13 repelling beads joined by 18 springs

Classical beads a to m move in a plane. Each of the springs ab, ag, bc, bk, cd, ck, de, dm, ef, em, fg, gh, hi, ij, il, jk, jl, lm has the energy r²/2, and each of the 78 pairs of beads adds −ln r, r being their distance. Springs can cross. Enclose the lowest energy E₀.

Bounds are rounded outwards (lower ones down, upper ones up), the best c down, and energies in other dimensions up. Unless stated otherwise, gaps come from the printed bounds.

For any w > 0, −ln r ≥ m(w) − wr²/2 with m = (1 + ln w)/2, and equality at w = 1/r². Giving each pair a weight w leaves Σ m(w) plus a quadratic form in the positions, with the matrix Ω = L − L(w), where L is the springs' graph Laplacian and L(w) that of the weights. So Ω ⪰ 0 proves E₀ ≥ Σ m(w).

Equal weights. The degrees are 2, 3, 3, 3, 3, 2, 3, 2, 3, 3, 3, 3, 3, and det(λ − L) = λ(λ − 2)²(λ − 5)(λ³ − 9λ² + 23λ − 13)³. Its lowest nonzero root, 0.7857, must cover the eigenvalue 13w of L(w), so w = 0.06043 (rounded down) and E₀ ≥ −70.45.

Paths. There are 18, 24, 30, 6 pairs at graph distances D = 1, 2, 3, 4. Try w = c/D². By Cauchy–Schwarz a pair's r² is at most D times the sum of r² along a shortest path, so it loads each spring there by c/D, shared equally among such paths. The loads, divided by c, are
cd jk lm: 1 + 4/2 + (13/2)/3 + 1/4 = 5.4167
ab ag ef fg gh hi: 1 + 3/2 + 6/3 + 2/4 = 5
bc bk de em ij il: 1 + 2/2 + 4/3 + 1/4 = 3.5833
ck dm jl: 1 + 2/2 + (7/2)/3 + 1/4 = 3.4167
Loads up to 1 keep Ω ⪰ 0, so c ≈ 0.1846. The unrounded c gives m ≈ −0.3447, −1.0379, −1.4434, −1.7310 and E₀ ≥ −84.81. Testing Ω directly allows c = 0.3044, for −65.30.

Free weights. E is convex in the Gram matrix of the beads, so its minimum in 12 dimensions is easy to find, and its unrounded distances give the best w, here rounded down.
pairs | D | r | w | m | r in 2D
ab ef hi | 1 | 2.328 | 0.184 | −0.3464 | 2.23–2.87
ag fg gh | 1 | 2.292 | 0.19 | −0.3304 | 1.95–2.24
bc bk de em ij il | 1 | 1.749 | 0.327 | −0.0589 | 1.35–1.95
cd jk lm | 1 | 2.560 | 0.152 | −0.4419 | 2.32–3.29
ck dm jl | 1 | 1.630 | 0.376 | 0.0109 | 1.41–1.93
ac ak df fm hj hl | 2 | 3.642 | 0.0753 | −0.7931 | 3.11–4.05
af ah fh | 2 | 3.787 | 0.0697 | −0.8318 | 2.86–4.46
bd bj ce el ik im | 2 | 3.931 | 0.0647 | −0.8690 | 2.73–4.73
bg eg gi | 2 | 4.053 | 0.0608 | −0.9001 | 3.75–4.83
cj cm dk dl jm kl | 2 | 3.659 | 0.0746 | −0.7978 | 2.65–4.41
ad aj cf fl hk hm | 3 | 4.792 | 0.0435 | −1.0675 | 3.47–5.75
ae ai bf bh eh fi | 3 | 4.874 | 0.042 | −1.0850 | 3.00–5.63
be bi ei | 3 | 4.841 | 0.0426 | −1.0780 | 3.94–5.98
bl bm ci di ej ek | 3 | 4.832 | 0.0428 | −1.0756 | 2.31–5.97
cg dg gj gk gl gm | 3 | 4.728 | 0.0447 | −1.0539 | 3.61–5.85
cl dj km | 3 | 4.191 | 0.0569 | −0.9332 | 3.66–5.31
al am ch dh fj fk | 4 | 5.398 | 0.0343 | −1.1863 | 2.07–6.46
Ω has the diagonal 1.096, 1.717, 1.634, 1.634, 1.717, 1.096, 1.979, 1.096, 1.717, 1.634, 1.634, 1.634, 1.634, and exact elimination finds only the positive pivots 1.10, 1.11, 1.29, 1.13, 1.36, 0.635, 0.468, 0.219, 0.02, 1.13, 0.002, 0.005. So E₀ ≥ −62.48. Weights of 14 digits (0.01 s) give −62.43, and with the best of 150 descents in 2D,
−62.43 ≤ E₀ ≤ −57.96.

Relative to the spring energy, which the virial theorem fixes at 39, the gap is 32% with equal weights, 69% with paths, 19% with the best c and 11% with free weights. The relaxed optimum spans 3 dimensions (numerically), with Σx² = 33.5, 32.3, 32.3 along its principal axes. The trial has Σx² = 49.2, 48.8. Of the gap, from unrounded values, 2.4% is the quadratic form Ω, and the tangents lose 97.6%, led by the rows of al (26.7%), bl (18.5%) and ae (9.0%). The best energies found in 1D (−35.46) and in 3D (−62.42) obey the same bound.